A correlation in the repulsive lattice gas on the prismatic pentagonal lattice

The infinite prismatic pentagonal lattice has sites A, B and C in each cell (x,y). The bonds are A–B, A–B(−1,0), A–C(0,−1), B–C, C–C(1,0) and their translates, where a bare letter means cell 0. Each site holds n = 0 or 1 particles. The Boltzmann weight has a factor (1/2)^(nᵢnⱼ) for each bond and 5^nᵢ for each site. Bound ⟨nᵢnⱼ⟩ on sites C and C(1,0), averaged over the lattice's symmetries, in any periodic Gibbs state.

Bounds are rounded outwards (lower ones down, upper ones up), and the gaps between them come from the printed numbers.

Averaging over lattice symmetries keeps a state Gibbs. In a Gibbs state any finite set of free sites has Boltzmann probabilities given its boundary (the Dobrushin–Lanford–Ruelle equations), but the boundary's distribution is unknown. So any quantity's average lies between its least and greatest conditional mean, and terms that average to zero by symmetry may be added to it first. The tables give these conditional means, with one boundary state for each distinct row of means, and in each ⟨X⟩ is the wanted average.

Let site 0 = C be free, with the boundary 1 = A(0,1), 2 = B, 3 = C(1,0), 4 = C(−1,0). Take X = (n₀n₃ + n₀n₄)/2, Y = n₀ and V = (n₃ + n₄)/2. By symmetry ⟨Y⟩ = ⟨V⟩.
boundary | odds 0:1 | X | Y | V | X + (2/11)(Y − V) | X + (3/10)(Y − V)
0000 | 1:5 | 0 | 5/6 | 0 | 0.152 | 0.250
0001 | 2:5 | 5/14 | 5/7 | 1/2 | 0.396 | 0.421
0011 | 4:5 | 5/9 | 5/9 | 1 | 0.475 | 19/45
0100 | 2:5 | 0 | 5/7 | 0 | 0.130 | 0.214
0101 | 4:5 | 5/18 | 5/9 | 1/2 | 0.288 | 0.294
0111 | 8:5 | 5/13 | 5/13 | 1 | 0.273 | 0.200
1100 | 4:5 | 0 | 5/9 | 0 | 0.101 | 0.167
1101 | 8:5 | 5/26 | 5/13 | 1/2 | 0.171 | 0.158
1111 | 16:5 | 5/21 | 5/21 | 1 | 23/231 | 0.010
X + (2/11)(Y − V) is least at 1111, so ⟨X⟩ ≥ 23/231. X + (3/10)(Y − V) is greatest at 0011, so ⟨X⟩ ≤ 19/45.

Let sites 0 = C(0,−1) and 1 = A be free, with the boundary 2 = B(0,−1), 3 = C(1,−1), 4 = C(−1,−1), 5 = B, 6 = B(−1,0). Take X = (n₀n₃ + n₀n₄)/2, Y = n₀ and V = (n₃ + n₄)/2. By symmetry ⟨Y⟩ = ⟨V⟩.
boundary | odds 00:01:10:11 | X | Y | V | X + (1/5)(Y − V) | X + (3/13)(Y − V)
00000 | 2:10:10:25 | 0 | 35/47 | 0 | 0.149 | 0.172
00001 | 4:10:20:25 | 0 | 45/59 | 0 | 0.153 | 0.176
00011 | 8:10:40:25 | 0 | 65/83 | 0 | 0.157 | 0.181
00100 | 4:20:10:25 | 35/118 | 35/59 | 1/2 | 0.315 | 0.318
00101 | 8:20:20:25 | 45/146 | 45/73 | 1/2 | 0.332 | 0.335
00111 | 16:20:40:25 | 65/202 | 65/101 | 1/2 | 0.350 | 466/1313
01100 | 8:40:10:25 | 35/83 | 35/83 | 1 | 0.306 | 0.288
01101 | 16:40:20:25 | 45/101 | 45/101 | 1 | 0.335 | 0.318
01111 | 32:40:40:25 | 65/137 | 65/137 | 1 | 0.369 | 0.353
10000 | 4:20:10:25 | 0 | 35/59 | 0 | 7/59 | 0.137
10001 | 8:20:20:25 | 0 | 45/73 | 0 | 0.123 | 0.142
10011 | 16:20:40:25 | 0 | 65/101 | 0 | 0.129 | 0.149
10100 | 8:40:10:25 | 35/166 | 35/83 | 1/2 | 0.195 | 0.193
10101 | 16:40:20:25 | 45/202 | 45/101 | 1/2 | 0.212 | 0.210
10111 | 32:40:40:25 | 65/274 | 65/137 | 1/2 | 0.232 | 0.231
11100 | 16:80:10:25 | 35/131 | 35/131 | 1 | 0.121 | 0.098
11101 | 32:80:20:25 | 45/157 | 45/157 | 1 | 0.144 | 0.122
11111 | 64:80:40:25 | 65/209 | 65/209 | 1 | 0.173 | 0.152
X + (1/5)(Y − V) is least at 10000, so ⟨X⟩ ≥ 7/59. X + (3/13)(Y − V) is greatest at 00111, so ⟨X⟩ ≤ 466/1313.

Let sites 0 = B(0,−1), 1 = C(0,−1) and 2 = A be free, with the boundary 3 = A(0,−1), 4 = A(1,−1), 5 = C(1,−1), 6 = C(−1,−1), 7 = B, 8 = B(−1,0). Take X = (n₁n₅ + n₁n₆)/2, Y = n₁ and V = (n₅ + n₆)/2. By symmetry ⟨Y⟩ = ⟨V⟩.
boundary | X | Y | V | X + (2/9)(Y − V) | X + (1/6)(Y − V)
000000 | 0 | 245/389 | 0 | 490/3501 | 0.105
000001 | 0 | 15/23 | 0 | 0.145 | 0.109
000011 | 0 | 455/671 | 0 | 0.151 | 0.113
000100 | 0.230 | 245/533 | 1/2 | 0.221 | 0.223
000101 | 15/62 | 15/31 | 1/2 | 0.238 | 0.239
000111 | 0.2565 | 455/887 | 1/2 | 0.259 | 0.259
001100 | 245/821 | 245/821 | 1 | 0.143 | 0.181
001101 | 15/47 | 15/47 | 1 | 0.168 | 0.206
001111 | 0.345 | 0.345 | 1 | 0.199 | 0.236
010001 | 0 | 405/601 | 0 | 0.150 | 0.112
010011 | 0 | 65/93 | 0 | 0.155 | 0.116
010101 | 0.254 | 405/797 | 1/2 | 0.256 | 0.255
010111 | 65/242 | 65/121 | 1/2 | 0.277 | 0.275
011101 | 0.3406 | 0.3406 | 1 | 0.194 | 0.231
011111 | 65/177 | 65/177 | 1 | 0.227 | 0.262
110011 | 0 | 0.7228 | 0 | 0.161 | 0.120
110111 | 0.283 | 0.566 | 1/2 | 0.298 | 0.2940
111111 | 0.3947 | 0.3947 | 1 | 0.260 | 0.2938
X + (2/9)(Y − V) is least at 000000, so ⟨X⟩ ≥ 490/3501. X + (1/6)(Y − V) is greatest at 110111, so ⟨X⟩ ≤ 0.2940.

Using every such identity gives a linear program for the boundary states' probabilities. Each row below adds one set of free sites, which replaces any that it contains. Gaps are relative to |⟨nᵢnⱼ⟩|, which is 0.223 at the last row's midpoint.
region added | unknowns | ⟨nᵢnⱼ⟩ ≥ | ⟨nᵢnⱼ⟩ ≤ | gap | time
each single site | 15 | 0.132 | 0.269 | 61% | 0.01 s
B(−1,0), A | 19 | 0.160 | 0.267 | 48% | <0.01 s
C(0,−1), A | 30 | 0.179 | 0.265 | 39% | 0.01 s
C, C(1,0) | 54 | 0.206 | 0.240 | 15% | 0.02 s
A, B, A(1,0) | 64 | 0.206 | 0.238 | 14% | 0.02 s
B(0,−1), C(0,−1), A | 68 | 0.207 | 0.237 | 13% | 0.02 s
B(−1,0), A, B, A(1,0) | 84 | 0.212 | 0.233 | 9.4% | 0.03 s
C(0,−1), C(1,−1), A, B, A(1,0) | 132 | 0.215 | 0.231 | 7.2% | 0.05 s
C(1,−1), A, B, A(1,0), B(1,0), A(2,0) | 168 | 0.215 | 0.231 | 7.2% | 0.1 s
B(0,−1), C(0,−1), A(1,−1), B(1,−1), C(1,−1), A, A(1,0) | 216 | 0.215 | 0.231 | 7.2% | 0.3 s

In row 9, the range is [0.103, 0.433] from one region and its own symmetries alone, [0.198, 0.249] with identities between single sites and [0.215, 0.231] with those between pairs. With the weight (1/2)^(nᵢnⱼ) changed to w^(nᵢnⱼ), row 9 gives [0.048, 0.075] at w = 1/5, [0.105, 0.130] at w = 1/3, [0.371, 0.376] at w = 2/3 and [0.509, 0.510] at w = 4/5.